Choosing operators to bound an observable: 5 electrons in 4 orbitals of the radical cation of malonaldehyde enol

C₃H₄O₂⁺, the radical cation of malonaldehyde enol (SMILES O=C/C=C\O, with its heavy atoms numbered from the left). Bond lengths in Å: C3–C4 1.36; C4–O5 1.30; C3–H7 1.08. We keep 5 electrons in 4 localized ROHF/6-31G orbitals of the doublet, and freeze the other 32. Filled in the mean field: 1 = σ(C3–H7), 2 = π(C4–O5). Half filled: 3 = π(C3–C4). Empty: 4 = σ*(C3–H7).

Let a_p and b_p remove an up and a down electron from orbital p, and E_pq = a_p†a_q + b_p†b_q. Then H = Σ h_pq E_pq + ½ Σ (pq|rs) (E_pq E_rs − δ_qr E_ps) is defined by these rounded integrals, with h_pq = h_qp and (pq|rs) = (qp|rs) = (rs|pq). Any others are set to zero. That can drop small repulsion integrals, apart from their mean field, which we add to h. With that and the rounding, this H is only a model of the active space. Energies are in millihartree.
h11 = −2446, h22 = −2190, h33 = −2006, h44 = −1512, h12 = −6, h14 = −144, h23 = −10
(11|11) = 697, (11|22) = 200, (11|33) = 396, (11|44) = 645, (22|22) = 636, (22|33) = 311, (22|44) = 195, (33|33) = 412, (33|44) = 377, (44|44) = 655
(13|13) = 26, (14|14) = 158, (23|23) = 57, (34|34) = 15
(11|12) = −7, (11|13) = −10, (11|14) = 13, (11|23) = 44, (11|24) = 4, (11|34) = 2, (22|12) = 3, (22|13) = 5, (22|14) = 29, (22|23) = −104, (22|24) = −5, (33|14) = 80, (33|23) = 30, (33|34) = −5, (44|12) = −7, (44|13) = −12, (44|14) = −24, (44|23) = 41, (44|24) = 4, (44|34) = 2
(12|13) = 3, (12|14) = 2, (12|34) = 2, (13|14) = 4, (13|24) = 2, (13|34) = 16, (14|23) = 11, (14|24) = −4, (14|34) = −9, (24|34) = 2

E₀ is the lowest energy of this finite-basis H for 5 electrons with total spin 1/2. ⟨H⟩ is linear in the moments γ_pq = ⟨E_pq⟩ and Γ(pq|rs) = ⟨E_pq E_rs⟩ − δ_qr γ_ps, the spin-free one- and two-electron reduced density matrices (RDMs). As H is real, we can take the state to be real, with γ_pq = γ_qp and Γ(pq|rs) = Γ(rs|pq) = Γ(qp|sr). Minimizing ⟨H⟩ over all values of the moments that meet a chosen set of necessary conditions is a semidefinite program, and gives a lower bound (the variational 2-RDM method, or bootstrap).

Our operators are the excitations E_pq, the triplet excitations M_pq = √6 b_p†a_q, the singlet pairs S_pq = b_q a_p + b_p a_q, the triplet pairs T_pq = √6 a_q a_p, the hole pairs S† and T†, and c_p = √2 a_p and c†. The square roots only clear fractions. Averaging a state over all directions of its spin leaves γ and Γ unchanged, so we always do so, for trial states too. Then γ and Γ determine the averages of our operators' products. Normal ordering gives
⟨E_pq†E_rs⟩ = δ_pr γ_qs + Γ(qp|rs)
⟨S_pq†S_rs⟩ = Γ(pr|qs) + Γ(ps|qr)
For holes, add 2δ_pq w_rs + 2δ_rs w_pq − δ_ps w_rq − δ_rq w_ps to each Γ(pq|rs), where w = δ − γ.

The N-representability conditions that we impose are:
- Sum rules, two for the number of electrons and one for the total spin: Σ γ_pp = 5, Σ_r Γ(pq|rr) = 4γ_pq and Σ Γ(pq|qp) = −4.
- Box bounds: 0 ≤ γ_pp ≤ 2, 0 ≤ Γ(pp|qq) ≤ 4, and any other γ is within ±1 and Γ within ±2.
- ⟨A†A⟩ ≥ 0 for each single operator A above.
- The square O†O has ⟨O†O⟩ ≥ 0 for every real combination O of the operators in a chosen basis, so that their moment matrix ⟨A†B⟩ is positive semidefinite. It has a block for each type of operator, and the constant 1 counts as type E. Complete blocks give the P (S, T), Q (S†, T†) and G (E, M) conditions.

This H is small enough to diagonalize, so we do that first. To make a trial state, we take the main kets of the exact lowest state, and optimize and round their amplitudes. This trial state, which we don't normalize, gives an upper bound. In its kets, pq creates the singlet pair a_p†b_q† + a_q†b_p†, pp creates a_p†b_p†, and a lone p creates a_p†.
ψ = 200|11 22 3⟩ − 18|22 44 3⟩ + 5|22 34 1⟩ + 2|14 22 3⟩ + |14 33 2⟩ − |22 44 1⟩
Its energy is U ≈ −7828.694, and its correlation energy, counted from its first ket, is 14.7. The orbitals hold 1.98, 2.00, 1.00 and 0.02 electrons. By the gap we mean U minus the lower bound, and by a gain or loss a rise or fall of the lower bound. We also solve with complete blocks beforehand, and use that bound and E₀ to judge our progress and decide when to stop.

We want to bound X = Γ(14|14) in the lowest state with this number and spin. It is twice the amplitude for moving a pair between orbitals 1 and 4, and is −0.178 in ψ. That lowest state has ⟨H⟩ ≤ U, so we add that to the conditions, and find the least and the greatest X that they allow. We start from 16 operators, and add 2 by a greedy search for the energy's bound. That gives this basis:
Complete blocks: M
Block S†: S22†, S33†

We first find the interval that complete blocks allow, so that we can stop if ours gets nearly as narrow. At each step we look for single operators or groups of up to three that would rule out the solution at either end, and shortlist them by cheap estimates that use ψ. We try each candidate by solving for both ends again, and keep the one that narrows the interval most per operator. Those that we show or work through are picked afterwards: the winner, the best for each end and for the energy, and a sample that favours the better ones. We give each with the lowest eigenvalue that its block would have at each end's solution, and with what it would gain for the energy's own lower bound. The ends are rounded outwards, and their rises and falls follow from the rounded ends. Choices are made before rounding, and ties or very near ties are broken arbitrarily. Gains, losses and computed bounds follow from the rounded gaps, so a very small gain or loss shows as zero. Moments, matrix entries, weights and other diagnostics are each rounded from unrounded values, so they can disagree in the last digits, or show as zero when small. Numbers are computed in floating point unless they are called proved. Proved bounds are also rounded outwards, and the proof rounds U up. By the minimizer we mean the optimal moments, taken near their analytic centre if they aren't unique.

Step 1. Now −0.345 ≤ X ≤ −0.081, and the gap is 7.98. We try 14 candidates, and show 5.
The solution with the least X has Γ(13|13) = −0.21 (0.00 in ψ; coefficient 26 in ⟨H⟩, counting every term with this moment), γ11 = 1.93, γ33 = 1.04, Γ(11|11) = 1.93 and Γ(33|33) = 0.08. For O = S33† + 0.9 S11†,
⟨O†O⟩ = [4 − 4γ33 + 2Γ(33|33)] + 0.81[4 − 4γ11 + 2Γ(11|11)] + 3.6Γ(13|13) = 0.00 + 0.11 − 0.76 = −0.65, against 0.026 in ψ.
add | eigenvalue at the least X | at the greatest | rise of the least X | fall of the greatest | gain for the energy
E14, E23, E41 | −0.054 | −0.0075 | 0.011 | 0.003 | 0.92
E14, E32 | −0.018 | −0.014 | 0.000 | 0.004 | 0.22
S11† | −0.37 | −0.12 | 0.038 | 0.013 | 2.85
S12† | −0.012 | −0.00059 | 0.000 | 0.000 | 0.03
S44† | −0.0066 | −0.00095 | 0.002 | 0.000 | 0.12
We keep S11†, which puts a singlet pair into σ(C3–H7).

Step 2. Now −0.307 ≤ X ≤ −0.094, and the gap is 5.13. We try 13 candidates, and show 8.
The solution with the greatest X has Γ(14|23) = −0.14 (−0.01 in ψ; coefficient 22 in ⟨H⟩), γ44 = 0.008 (0.017 in ψ), γ22 = 1.99, Γ(14|41) = −0.004 and Γ(23|32) = −1. For O = E14 + 0.1 E32,
⟨O†O⟩ = [γ44 + Γ(14|41)] + 0.01[γ22 + Γ(23|32)] + 0.2Γ(14|23) = 0.0040 + 0.0099 − 0.0280 = −0.0141, against 0.024 in ψ.
add | at the least | at the greatest | rise | fall | energy
E11, E22, E23 | −0.026 | −0.0027 | 0.003 | 0.001 | 0.16
E14, E23, E41 | −0.046 | −0.0094 | 0.012 | 0.004 | 0.83
E14, E32 | −0.015 | −0.016 | 0.001 | 0.006 | 0.27
E14, E32, E41 | −0.061 | −0.021 | 0.019 | 0.013 | 1.58
S11, S33, S44 | −0.10 | −0.060 | 0.007 | 0.003 | 0.43
S23† | −0.087 | −0.020 | 0.036 | 0.011 | 1.92
S24† | −0.012 | −0.0015 | 0.002 | 0.000 | 0.05
S44† | −0.040 | −0.010 | 0.007 | 0.003 | 0.36
We keep S23†, which puts a singlet pair into π(C4–O5) and π(C3–C4).

Step 3. Now −0.271 ≤ X ≤ −0.105, and the gap is 3.21. We try 11 candidates, and show 7.
The solution with the least X has Γ(34|34) = −0.137 (0.00 in ψ; coefficient 15 in ⟨H⟩), Γ(14|14) = −0.27 (−0.18 in ψ; coefficient 158 in ⟨H⟩), γ11 = 1.960, γ33 = 1.004, γ44 = 0.04, Γ(11|11) = 1.956, Γ(13|13) = −0.002, Γ(33|33) = 0.009 and Γ(44|44) = 0.04. For O = S33† + 0.8 S11† + 0.2 S44†,
⟨O†O⟩ = [4 − 4γ33 + 2Γ(33|33)] + 0.64[4 − 4γ11 + 2Γ(11|11)] + 0.04[4 − 4γ44 + 2Γ(44|44)] + 3.2Γ(13|13) + 0.8Γ(34|34) + 0.64Γ(14|14) = 0.002 + 0.046 + 0.157 − 0.006 − 0.110 − 0.173 = −0.084, against 0.065 in ψ.
add | at the least | at the greatest | rise | fall | energy
E14, E23, E41 | −0.025 | −0.0078 | 0.015 | 0.010 | 0.91
E14, E32, E41 | −0.019 | −0.010 | 0.010 | 0.007 | 0.64
E23, E41 | −0.0051 | −0.0028 | 0.007 | 0.005 | 0.48
S11, S33, S44 | −0.26 | −0.10 | 0.019 | 0.008 | 1.01
S33, S44 | −0.23 | −0.093 | 0.014 | 0.007 | 0.84
S34† | −0.000046 | −0.000046 | 0.000 | 0.000 | 0.01
S44† | −0.053 | −0.0084 | 0.016 | 0.004 | 0.77
We keep S44†, which puts a singlet pair into σ*(C3–H7).

Step 4. Now −0.2548 ≤ X ≤ −0.1094, and the gap is 2.443. We try 10 candidates, and show 6.
The solution with the least X has Γ(14|23) = −0.152 (−0.01 in ψ; coefficient 22 in ⟨H⟩), Γ(14|14) = −0.255 (−0.18 in ψ; coefficient 158 in ⟨H⟩), γ11 = 1.96, γ22 = 1.99, γ44 = 0.035, Γ(14|32) = 0.00, Γ(14|41) = −0.003 and Γ(23|32) = −1. For O = E14 + 0.1 E32 + 0.1 E41,
⟨O†O⟩ = [γ44 + Γ(14|41)] + 0.01[γ22 + Γ(23|32)] + 0.01[γ11 + Γ(14|41)] + 0.2Γ(14|23) + 0.2Γ(14|14) + 0.02Γ(14|32) = 0.0320 + 0.0099 + 0.0196 − 0.0304 − 0.0510 + 0.0000 = −0.0199, against 0.0084 in ψ.
add | at the least | at the greatest | rise | fall | energy
E14, E23, E41 | −0.025 | −0.0090 | 0.0179 | 0.0125 | 0.941
E14, E32, E41 | −0.023 | −0.013 | 0.0161 | 0.0126 | 0.892
E23, E41 | −0.0063 | −0.0036 | 0.0097 | 0.0082 | 0.583
S12† | −0.057 | −0.045 | 0.0017 | 0.0004 | 0.072
S14† | −0.022 | −0.0025 | 0.0054 | 0.0010 | 0.145
S34† | −0.00011 | −0.000029 | 0.0000 | 0.0000 | 0.000
We keep E14, E23 and E41.

Step 5. Now −0.2369 ≤ X ≤ −0.1219, and the gap is 1.502. We try 22 candidates, and show 5.
The solution with the greatest X has γ11 = 1.991 (1.983 in ψ) and Γ(13|43) = −0.0024 (0.0000 in ψ; coefficient 32 in ⟨H⟩). For A = S14† and B = S33†,
⟨A†A⟩ = 2 − γ11 − γ44 + Γ(11|44) + Γ(14|41) = 0
⟨A†B⟩ = 2Γ(13|43) = −0.0049, ⟨B†B⟩ = 4 − 4γ33 + 2Γ(33|33) = 0.002
So O = A + 0.8B has ⟨O†O⟩ = −0.0066, against 0.00019 in ψ.
add | at the least | at the greatest | rise | fall | energy
E12 | −0.00014 | −0.00030 | 0.0001 | 0.0000 | 0.002
E32 | −0.0029 | −0.0035 | 0.0030 | 0.0036 | 0.165
E34 | −0.0010 | −0.0012 | 0.0009 | 0.0001 | 0.028
S13† | −0.010 | −0.0018 | 0.0015 | 0.0001 | 0.028
S14† | −0.019 | −0.0046 | 0.0050 | 0.0017 | 0.151
We keep S14†, which puts a singlet pair into σ(C3–H7) and σ*(C3–H7).

Step 6. Now −0.2319 ≤ X ≤ −0.1236, and the gap is 1.351. We try 22 candidates, and show 6.
The solution with the greatest X has γ44 = 0.009 (0.017 in ψ) and Γ(14|23) = −0.06 (−0.01 in ψ; coefficient 22 in ⟨H⟩). For A = E14, B = E32 and C = E41,
⟨A†A⟩ = γ44 + Γ(14|41) = 0.0083
⟨A†B⟩ = Γ(14|23) = −0.062, ⟨B†B⟩ = γ22 + Γ(23|32) = 1.00
⟨A†C⟩ = Γ(14|14) = −0.124, ⟨B†C⟩ = Γ(14|32) = 0.00, ⟨C†C⟩ = γ11 + Γ(14|41) = 1.99
So O = A + 0.06B + 0.06C has ⟨O†O⟩ = −0.0033, against 0.0043 in ψ.
add | at the least | at the greatest | rise | fall | energy
E11 | −0.000004 | −0.000045 | 0.0000 | 0.0001 | 0.001
E32 | −0.0029 | −0.0032 | 0.0040 | 0.0037 | 0.174
E33 | −0.000024 | −0.000023 | 0.0000 | 0.0000 | 0.000
S11, S33, S44 | −0.082 | −0.079 | 0.0057 | 0.0061 | 0.289
S12† | −0.069 | −0.067 | 0.0022 | 0.0012 | 0.090
S34† | −0.00088 | −0.00031 | 0.0009 | 0.0004 | 0.031
We keep E32, which moves an electron from π(C4–O5) to π(C3–C4).

Step 7. Now −0.2279 ≤ X ≤ −0.1273, and the gap is 1.177. We try 20 candidates, and show 7.
The solution with the greatest X has Γ(34|34) = −0.041 (0.00 in ψ; coefficient 15 in ⟨H⟩), Γ(33|33) = 0.002 and Γ(44|44) = 0.01. For O = S33 + 0.9 S44,
⟨O†O⟩ = 2Γ(33|33) + 1.62Γ(44|44) + 3.6Γ(34|34) = 0.004 + 0.016 − 0.148 = −0.128, against 0.026 in ψ.
add | at the least | at the greatest | rise | fall | energy
E22 | −0.000084 | −0.000020 | 0.0002 | 0.0000 | 0.004
E24 | −0.0034 | −0.0015 | 0.0009 | 0.0004 | 0.028
E34 | −0.00066 | −0.00022 | 0.0008 | 0.0003 | 0.026
S33, S44 | −0.060 | −0.071 | 0.0046 | 0.0058 | 0.238
S13† | −0.012 | −0.0035 | 0.0026 | 0.0005 | 0.071
S24† | −0.0016 | −0.00059 | 0.0006 | 0.0003 | 0.020
S34† | −0.00036 | −0.00016 | 0.0005 | 0.0002 | 0.016
We keep S33 and S44.

Step 8. Now −0.2233 ≤ X ≤ −0.1331, and the gap is 0.939. We try 21 candidates, and show 6.
The solution with the least X has Γ(34|34) = −0.0071 (0.000 in ψ; coefficient 15 in ⟨H⟩), Γ(14|14) = −0.223 (−0.18 in ψ; coefficient 158 in ⟨H⟩), Γ(11|11) = 1.97, Γ(13|13) = 0.001, Γ(33|33) = 0.002 and Γ(44|44) = 0.027. For O = S33 + S44 + 0.1 S11,
⟨O†O⟩ = 2Γ(33|33) + 2Γ(44|44) + 0.02Γ(11|11) + 4Γ(34|34) + 0.4Γ(13|13) + 0.4Γ(14|14) = 0.004 + 0.054 + 0.039 − 0.028 + 0.000 − 0.089 = −0.020, against 0.0007 in ψ.
add | at the least | at the greatest | rise | fall | energy
E21 | −0.0054 | −0.0036 | 0.0011 | 0.0006 | 0.036
E33 | −0.00014 | −0.000054 | 0.0003 | 0.0001 | 0.008
S11 | −0.011 | −0.0051 | 0.0015 | 0.0008 | 0.048
S34 | −0.0035 | −0.0018 | 0.0006 | 0.0002 | 0.016
S12† | −0.048 | −0.048 | 0.0014 | 0.0010 | 0.052
S13† | −0.010 | −0.0032 | 0.0023 | 0.0005 | 0.056
We keep S13†, which puts a singlet pair into σ(C3–H7) and π(C3–C4).

Step 9. Now −0.2210 ≤ X ≤ −0.1336, and the gap is 0.883. We try 21 candidates, and show 8.
The solution with the greatest X has Γ(22|44) = 0.020 (0.034 in ψ). For A = S14† and B = S24†,
⟨A†A⟩ = 2 − γ11 − γ44 + Γ(11|44) + Γ(14|41) = 0.0000
⟨A†B⟩ = −γ12 + Γ(12|44) + Γ(14|42) = 0.00061, ⟨B†B⟩ = 2 − γ22 − γ44 + Γ(22|44) + Γ(24|42) = 0
So O = A − B has ⟨O†O⟩ = −0.0012, against 0.00015 in ψ.
add | at the least | at the greatest | rise | fall | energy
E21 | −0.0055 | −0.0032 | 0.0017 | 0.0012 | 0.057
E24 | −0.0043 | −0.0025 | 0.0009 | 0.0006 | 0.029
S11 | −0.010 | −0.0050 | 0.0015 | 0.0008 | 0.046
S12 | −0.0011 | −0.00086 | 0.0003 | 0.0002 | 0.009
S34 | −0.0036 | −0.0023 | 0.0006 | 0.0005 | 0.020
S24† | −0.0023 | −0.0010 | 0.0021 | 0.0012 | 0.066
T12†, T23† | −0.0073 | −0.0039 | 0.0016 | 0.0012 | 0.054
T14†, T24† | −0.0023 | −0.0012 | 0.0002 | 0.0001 | 0.006
We keep S24†, which puts a singlet pair into π(C4–O5) and σ*(C3–H7).

Step 10. Now −0.2189 ≤ X ≤ −0.1348, and the gap is 0.817. We try 24 candidates, and show 5.
The solution with the least X has Γ(14|14) = −0.22 (−0.18 in ψ; coefficient 158 in ⟨H⟩). For A = E14, B = E41, C = E32 and D = E33,
⟨A†A⟩ = γ44 + Γ(14|41) = 0.025699
⟨A†B⟩ = Γ(14|14) = −0.21882, ⟨B†B⟩ = γ11 + Γ(14|41) = 1.9739
⟨A†C⟩ = Γ(14|23) = −0.03829, ⟨B†C⟩ = Γ(14|32) = 0.0042, ⟨C†C⟩ = γ22 + Γ(23|32) = 0.999
⟨A†D⟩ = Γ(14|33) = −0.0071, ⟨B†D⟩ = Γ(14|33) = −0.007, ⟨C†D⟩ = γ23 + Γ(23|33) = −0.006, ⟨D†D⟩ = γ33 + Γ(33|33) = 1.00
So O = A + 0.11B + 0.04C + 0.01D has ⟨O†O⟩ = −0.000047, against 0.0018 in ψ.
add | at the least | at the greatest | rise | fall | energy
E21 | −0.0056 | −0.0029 | 0.0009 | 0.0006 | 0.028
E22 | −0.000068 | −0.000032 | 0.0002 | 0.0001 | 0.004
E33 | −0.000074 | −0.000035 | 0.0002 | 0.0001 | 0.004
E42 | −0.000032 | −0.000029 | 0.0001 | 0.0001 | 0.003
S12† | −0.051 | −0.048 | 0.0018 | 0.0015 | 0.064
We keep S12†, which puts a singlet pair into σ(C3–H7) and π(C4–O5).

Step 11. Now −0.2171 ≤ X ≤ −0.1363, and the gap is 0.753. We try 21 candidates, and show 9.
The solution with the least X has Γ(34|34) = −0.0065 (0.000 in ψ; coefficient 15 in ⟨H⟩), Γ(14|14) = −0.217 (−0.18 in ψ; coefficient 158 in ⟨H⟩), Γ(11|11) = 1.97, Γ(13|13) = 0.001, Γ(33|33) = 0.002 and Γ(44|44) = 0.025. For O = S33 + S44 + 0.1 S11,
⟨O†O⟩ = 2Γ(33|33) + 2Γ(44|44) + 0.02Γ(11|11) + 4Γ(34|34) + 0.4Γ(13|13) + 0.4Γ(14|14) = 0.004 + 0.050 + 0.039 − 0.026 + 0.000 − 0.087 = −0.020, against 0.0007 in ψ.
add | at the least | at the greatest | rise | fall | energy
1 | −0.000066 | −0.000023 | 0.0001 | 0.0001 | 0.004
E11 | −0.000065 | −0.000021 | 0.0001 | 0.0001 | 0.004
E21, E31, E34 | −0.0016 | −0.0014 | 0.0021 | 0.0015 | 0.062
E21, E34 | −0.0015 | −0.0011 | 0.0021 | 0.0014 | 0.061
E31 | −0.000025 | −0.000028 | 0.0001 | 0.0001 | 0.003
S11 | −0.010 | −0.0052 | 0.0015 | 0.0009 | 0.045
S14 | −0.00057 | −0.00028 | 0.0006 | 0.0003 | 0.015
S34† | −0.0016 | −0.0017 | 0.0010 | 0.0013 | 0.042
T13†, T24† | −0.00051 | −0.00039 | 0.0002 | 0.0002 | 0.006
We keep S11, which takes a singlet pair from σ(C3–H7).

Step 12. Now −0.2156 ≤ X ≤ −0.1372, and the gap is 0.708. We try 19 candidates, and show 6.
The solution with the greatest X has Γ(14|23) = −0.036 (−0.010 in ψ; coefficient 22 in ⟨H⟩). For A = S12†, B = S13† and C = S34†,
⟨A†A⟩ = 2 − γ11 − γ22 + Γ(11|22) + Γ(12|21) = 0.0003
⟨A†B⟩ = −γ23 + Γ(11|23) + Γ(12|31) = 0.0005, ⟨B†B⟩ = 2 − γ11 − γ33 + Γ(11|33) + Γ(13|31) = 0.0032
⟨A†C⟩ = Γ(13|24) + Γ(14|23) = −0.027, ⟨B†C⟩ = −γ14 + Γ(13|34) + Γ(14|33) = −0.052, ⟨C†C⟩ = 2 − γ33 − γ44 + Γ(33|44) + Γ(34|43) = 1.00
So O = A + 0.6B + 0.06C has ⟨O†O⟩ = −0.0013, against 0.0038 in ψ.
add | at the least | at the greatest | rise | fall | energy
E21 | −0.00041 | −0.00048 | 0.0002 | 0.0003 | 0.008
E21, E34 | −0.0015 | −0.0011 | 0.0021 | 0.0014 | 0.061
E34 | −0.00085 | −0.00040 | 0.0008 | 0.0004 | 0.017
S13 | −0.00015 | −0.00025 | 0.0001 | 0.0001 | 0.002
S14 | −0.00035 | −0.00013 | 0.0003 | 0.0001 | 0.005
S34† | −0.0015 | −0.0016 | 0.0012 | 0.0014 | 0.044
We keep S34†, which puts a singlet pair into π(C3–C4) and σ*(C3–H7).

Step 13. Now −0.2144 ≤ X ≤ −0.1386, and the gap is 0.664. We try 21 candidates, and show 9.
The solution with the greatest X has this moment matrix. For A = E21, B = E23 and C = E34,
⟨A†A⟩ = γ11 + Γ(12|21) = 0.00039
⟨A†B⟩ = γ13 + Γ(12|23) = 0.00041, ⟨B†B⟩ = γ33 + Γ(23|32) = 0.0008
⟨A†C⟩ = Γ(12|34) = −0.00154, ⟨B†C⟩ = Γ(23|43) = 0, ⟨C†C⟩ = γ44 + Γ(34|43) = 0.0056
So O = A − 0.4B + 0.3C has ⟨O†O⟩ = −0.00023, against 0.00064 in ψ.
add | at the least | at the greatest | rise | fall | energy
E11 | −0.000042 | −0.000017 | 0.0001 | 0.0000 | 0.003
E21, E34 | −0.0010 | −0.00079 | 0.0017 | 0.0014 | 0.052
E24 | −0.000089 | −0.00011 | 0.0000 | 0.0001 | 0.003
E33 | −0.000051 | −0.000023 | 0.0001 | 0.0001 | 0.003
E34 | −0.00065 | −0.00041 | 0.0006 | 0.0003 | 0.018
E43 | −0.000087 | −0.00011 | 0.0002 | 0.0003 | 0.010
S13 | −0.00020 | −0.00022 | 0.0000 | 0.0000 | 0.001
S14, S34 | −0.00055 | −0.00033 | 0.0010 | 0.0004 | 0.024
T12†, T23† | −0.00026 | −0.00044 | 0.0001 | 0.0002 | 0.004
We keep E21 and E34.

We have added 17 operators. We stop here, because little is left to gain in this way. A greedy search for the energy's bound, in which we allow larger groups, would have added the same ones.
basis | least X | greatest X | energy's gap
chosen for X | −0.213 | −0.140 | 0.612
complete | −0.211 | −0.142 | 0.551

For a proof, we bound H + fX from below with our basis, where 1/|f| is about the multiplier of the energy condition at each end. The certificates, rounded to rational numbers and verified in exact arithmetic, prove that in every state with this number and spin:
⟨H⟩ + 34X ≥ −7835.93, so ⟨H⟩ ≤ −7828.69 gives X ≥ −0.213.
⟨H⟩ − 33X ≥ −7824.08, so ⟨H⟩ ≤ −7828.69 gives X ≤ −0.139.
So we have proved −0.213 ≤ X ≤ −0.139 in the lowest state of this H with this number and spin. The exact state from our earlier diagonalization has X ≈ −0.175.